Two bosons in a tilted lattice of five wells, in one dimension

Two bosons (ħ = m = 1) move in the continuum between hard walls at x = ±5, in the potential v(x) = −0.5 cos(πx) + 0.2x. They have the softened dipolar repulsion w(r) = 2/(r² + 0.5625)^(3/2). E is the lowest level, and E′ the second level.

Bounds, including those on w, one-particle levels and Onsager's cost, are rounded outwards (lower ones down, upper ones up). Gaps come from the printed numbers.

The lowest one-particle levels are:
orbital | free wavenumber | energy to first order in v | certified at least
1 | (1/10)π | 0.049 + 0 | −0.405
2 | (1/5)π | 0.197 + 0 | 0.041
3 | (3/10)π | 0.444 + 0 | 0.398
4 | (2/5)π | 0.790 + 0 | 0.775
5 | (1/2)π | 1.234 − 0.250 | 1.347
6 | (3/5)π | 1.777 + 0 | 1.733
Dropping w gives E ≥ −2 × 0.405 = −0.810, and w ≥ w(10) ≥ 0.001 raises that to −0.809.

Onsager: w is positive definite, so the two particles with countercharges 0.3 and 0.3 at −3.75 and −0.5 have energy ≥ 0, self-terms included. In place of their repulsion, v gains 0.3w(|x + 3.75|) + 0.3w(|x + 0.5|), at a cost of ½(2 + 0.3² + 0.3²)w(0) + 0.09w(3.25) ≤ 5.173. The new levels give E ≥ 2 × 0.157 − 5.173 = −4.859, worse than dropping w.

A preliminary trial state gives E ≤ −0.17. Bazley's inequality w ≥ P[P(w + c)⁻¹P]⁻¹P − c holds for any projection P and shift c > 0. If P keeps the orbital products with energy under the cutoff −0.17 + c, all others stay at or above −0.17, and a finite matrix gives the bound. For the orbitals (1,1) alone, ⟨w⟩ ≈ 1.773 would become 1/1.160 − 0.2 ≈ 0.662 at c = 0.2. The cutoff 0.03 keeps (1,1), (1,2) and (1,3), where 1/(w + 0.2) ≈ [[1.160, −0.449, 0.260], [−0.449, 1.549, −1.226], [0.260, −1.226, 2.856]]. From unrounded entries and orbital energies, H becomes [[−0.032, 0.323, 0.050], [0.323, 0.523, 0.437], [0.050, 0.437, 0.328]], which gives −0.232. The final trial state's main configurations in the first eight orbitals have these uncertified weights.
orbitals | energy | in that matrix's lowest state | in the final trial state
(1,1) | −2 × 0.405 = −0.810 | 0.5981 | 0.3255
(1,2) | −0.405 + 0.041 = −0.364 | 0.2821 | 0.2913
(1,3) | −0.405 + 0.398 = −0.007 | 0.1198 | 0.2231
(2,2) | 2 × 0.041 = 0.082 | left out | 0.1452
(1,4) | −0.405 + 0.775 = 0.370 | left out | 0.0059
(2,3) | 0.041 + 0.398 = 0.439 | left out | 0.0037
(1,6) | −0.405 + 1.733 = 1.328 | left out | 0.0015
all others | – | under 0.0005 | 0.0038

Rayleigh–Ritz gives upper bounds, and gaps are relative to w's effect, 0.630.
c | cutoff | states | lower | upper | gap | time
0.2 | 0.03 | 3 | −0.24 | 0.03 | 43% | 30 ms
1 | 0.83 | 8 | −0.185 | −0.169 | 2.5% | 20 ms
3 | 2.83 | 22 | −0.1801 | −0.1789 | 0.19% | 30 ms
10 | 9.83 | 76 | −0.179825 | −0.179813 | 0.0019% | 40 ms
At the fixed cutoff 2.83, c = 0.15 gives −0.18415, c = 1.5 gives −0.18072, c = 3 gives −0.18005 and c = 3.3 gives only the omitted states' 2.83 − 3.3 = −0.47. Altogether −0.179825 ≤ E ≤ −0.179813.

The same method encloses the other states.
state | bound without w | main orbitals and weight | lower | upper | minus E
second level | −0.364 | (1,3), 39% | 0.1678786 | 0.1678798 | [0.3476916, 0.3477048]
third level | −0.007 | (1,4), 64% | 0.4843019 | 0.4843032 | [0.6641149, 0.6641282]

Other repulsions give:
w | E | E′ − E
0.2/(r² + 0.5625)^(3/2) | [−0.64845, −0.64844] | [0.42587, 0.42589]
0.5/(r² + 0.5625)^(3/2) | [−0.47394, −0.47392] | [0.37541, 0.37544]
1/(r² + 0.5625)^(3/2) | [−0.31190, −0.31189] | [0.33632, 0.33635]
3/(r² + 0.5625)^(3/2) | [−0.11447, −0.11446] | [0.36112, 0.36114]